BHe⁶⁺ at a bond length of 0.25, 2pσ state: a lower bound for an excited state, by cutting at its nodes

An electron moves around two fixed nuclei on the z axis: A, of charge 5, at z = −0.125, and B, of charge 2, at z = 0.125. The boron nucleus is A, not B. The electron's distances are a from A and b from B. In atomic units, without the constant Coulomb energy between A and B,
  H = −∇²/2 + V, with V = −5/a − 2/b.
Use the prolate spheroidal coordinates λ = 4(a + b) and μ = 4(a − b), and let p = λ² − μ², so that λ ≥ 1, −1 ≤ μ ≤ 1 and V = 24μ/p − 56λ/p. The eigenfunctions with angular momentum 0 about the axis can be taken to be a function of λ times a function of μ. E is the energy of the one with no nodes in λ and one node in μ, named here by its united-atom limit. Numerically, E ≈ −6.59249 (computed). The task is to prove E ≥ −6.6 without a basis set.

On functions of λ and μ, 0.03125p(H + 6.6) acts as the sum of
  L = −(λ² − 1)∂²/∂λ² − 2λ∂/∂λ + 0.20625λ² − 1.75λ and
  M = −(1 − μ²)∂²/∂μ² + 2μ∂/∂μ + 0.75μ − 0.20625μ².
Let F be L's eigenvalue with no nodes, and G be M's with one node. If −6.6 is replaced by a higher energy, F + G falls, because p > 0, and it vanishes at E. So the claim is that F + G ≥ 0. Numerically F ≈ −1.93084 and G ≈ 1.93374, so the two lower bounds can afford to lose 0.00290 between them.

To bound an eigenvalue with n nodes, cut the range at any n points. Vanishing there is n conditions, so by the min–max principle the eigenvalue is at least the lowest of the pieces' own lowest eigenvalues, for functions that vanish at the cuts. Nothing is lost if the cuts are at the true nodes. By Barta's inequality, a piece's lowest eigenvalue is at least the infimum of w = Lφ/φ, or Mφ/φ, for any smooth φ that is positive inside it. Take φ to be exp(−S) times a factor that vanishes at the cuts, with separate coefficients in S on each piece. Each round works on one variable, and first tries moving its cuts, if any are free to move. If there are none, or that wins back too little of the loss, it adds a term instead. The terms to try are drawn at random from a short list, with some constants sized from the computed mean of λ. They are judged by the total over the pieces, since moving the cuts can share out a gain. Optimized values are only computed. The losses come from the printed numbers, as does the final percentage, which is rounded up.

λ needs no cut.
On λ ≥ 1, with φ = exp(−αλ),
  w = −α²(λ² − 1) + (2α − 1.75)λ + 0.20625λ².
The best choice is α ≈ 0.245, for which inf w ≈ −2.65.

First cut μ at the node of the united atom's spherical harmonic, μ = 0.
On −1 ≤ μ ≤ 0, with φ = −μ exp(−αμ),
  w = 2α(1 − μ²)/μ + 2 − α²(1 − μ²) + (0.75 − 2α)μ − 0.20625μ².
The best choice is α ≈ 0.000, for which inf w ≈ 1.04.
On 0 ≤ μ ≤ 1, with φ = μ exp(−αμ),
  w = 2α(1 − μ²)/μ + 2 − α²(1 − μ²) + (0.75 − 2α)μ − 0.20625μ².
The best choice is α ≈ 0.058, for which inf w ≈ 2.43.

Round 1. The bounds lose 0.72 on F and 0.89 on G, so work on G. The lowest piece is −1 ≤ μ ≤ 0. A piece's level rises as it shrinks, so adjust the cut numerically, towards equal bounds. Rounded, the new cut is at μ = −0.18, and inf w on the pieces is 1.855 and 1.867.

Round 2. The bounds lose 0.72 on F and 0.079 on G, so work on F. The best S is about 0.25λ, for which w is −1.23, −2.22, −2.50, 6.44 and 64.74 at λ = 1.2, 2.6, 5.4, 12.3 and 26. Try another term in S:
  term | inf w
  ln(5 + λ) | −2.294
  λ³ | not tried, as it would send w to −∞ for large λ
  1/(5 + λ) | −2.052
  ln(λ) | −2.039
Keep ln(λ), so that S = αλ + β ln(λ).

Round 3. The bounds lose 0.11 on F and 0.079 on G, so work on F. The best S is about 0.406λ − 0.654 ln(λ), for which w is −1.95, −1.93, −2.01, 0.30 and 16.48 at λ = 1.2, 2.6, 5.4, 12.3 and 26. Try another term in S:
  term | inf w
  λ³ | not tried, as it would send w to −∞ for large λ
  ln(5 + λ) | −1.9896
  1/(5 + λ) | −1.9451
  ln(1 + λ) | −1.9461
  λ² | not tried, as it would send w to −∞ for large λ
Keep 1/(5 + λ), so that S = αλ + β ln(λ) + γ/(5 + λ).

Round 4. The bounds lose 0.014 on F and 0.079 on G, so work on G. An attempt to move the cut gains little. The piece whose bound is furthest below its own computed level is −0.18 ≤ μ ≤ 1, where the best S is about 0.18603μ, for which w is 2.030, 2.031, 2.007, 1.952 and 1.899 at μ = −0.1, 0.1, 0.4, 0.7 and 0.9. Try another term in S:
  term | inf w on each piece
  μ³ | 1.9050, 1.9283
  ln(1 + μ²) | 1.9006, 1.9274
  μ⁶ | 1.8903, 1.9070
Keep μ³, which has the highest total, so that S = αμ + βμ³.

Round 5. The bounds lose 0.014 on F and 0.029 on G, so work on G. The lowest piece is −1 ≤ μ ≤ −0.18. A piece's level rises as it shrinks, so adjust the cut numerically, towards equal bounds. Rounded, the new cut is at μ = −0.183, and inf w on the pieces is 1.9180 and 1.9196.

Round 6. The bounds lose 0.014 on F and 0.016 on G, so work on G. An attempt to move the cut gains little. The piece whose bound is furthest below its own computed level is −0.183 ≤ μ ≤ 1, where the best S is about 0.1908μ − 0.014μ³, for which w is 2.065, 2.029, 1.966, 1.923 and 1.924 at μ = −0.1, 0.1, 0.4, 0.7 and 0.9. Try another term in S:
  term | inf w on each piece
  ln(2 − μ) | 1.9247, 1.9347
  μ² | 1.9248, 1.9388
  ln(2 + μ) | 1.9201, 1.9385
  μ⁴ | 1.9232, 1.9283
  ln(1 + μ²) | 1.9245, 1.9383
Keep μ², which has the highest total, so that S = αμ + βμ³ + γμ².

Round 7. The bounds lose 0.014 on F and 0.0089 on G, so work on F. The best S is about 0.44023λ − 0.4604 ln(λ) + 6.5/(5 + λ), for which w is −1.914, −1.940, −1.930, −1.938 and −0.379 at λ = 1.2, 2.6, 5.4, 12.3 and 26. Try another term in S:
  term | inf w
  λ² | not tried, as it would send w to −∞ for large λ
  λ³ | not tried, as it would send w to −∞ for large λ
  ln(1 + λ) | −1.94262
  1/λ | −1.93147
Keep 1/λ, so that S = αλ + β ln(λ) + γ/(5 + λ) + δ/λ.

Round 8. The bounds lose 0.00063 on F and 0.0089 on G, so work on G. The lowest piece is −1 ≤ μ ≤ −0.183. A piece's level rises as it shrinks, so adjust the cut numerically, towards equal bounds. Rounded, the new cut is at μ = −0.18515, and inf w on the pieces is 1.93375 and 1.93373.

The bounds are now about −1.93147 and 1.93373, whose sum is safely positive. So it is enough to prove F ≥ −1.933 and G ≥ 1.933. On each piece, try subsets of the terms, and keep the fewest that leave room for rounding. Round their coefficients one at a time, optimizing the rest again. With these rounded coefficients, each piece's inequality is one for a polynomial on an interval, and is proved by Bernstein subdivision:
  λ ≥ 1: φ = exp(−S) with S = 0.4474λ − 0.745 ln(λ) + 2.2/(5 + λ) − 0.17/λ gives w ≥ −1.933
  −1 ≤ μ ≤ −0.18515: φ = (−0.18515 − μ) exp(−S) with S = 0.1854μ − 0.0006μ³ − 0.017μ² gives w ≥ 1.933
  −0.18515 ≤ μ ≤ 1: φ = (0.18515 + μ) exp(−S) with S = 0.1854μ − 0.0007μ³ − 0.0173μ² gives w ≥ 1.933
Hence F + G ≥ 0, and E ≥ −6.6, which is within 0.12% of the computed E.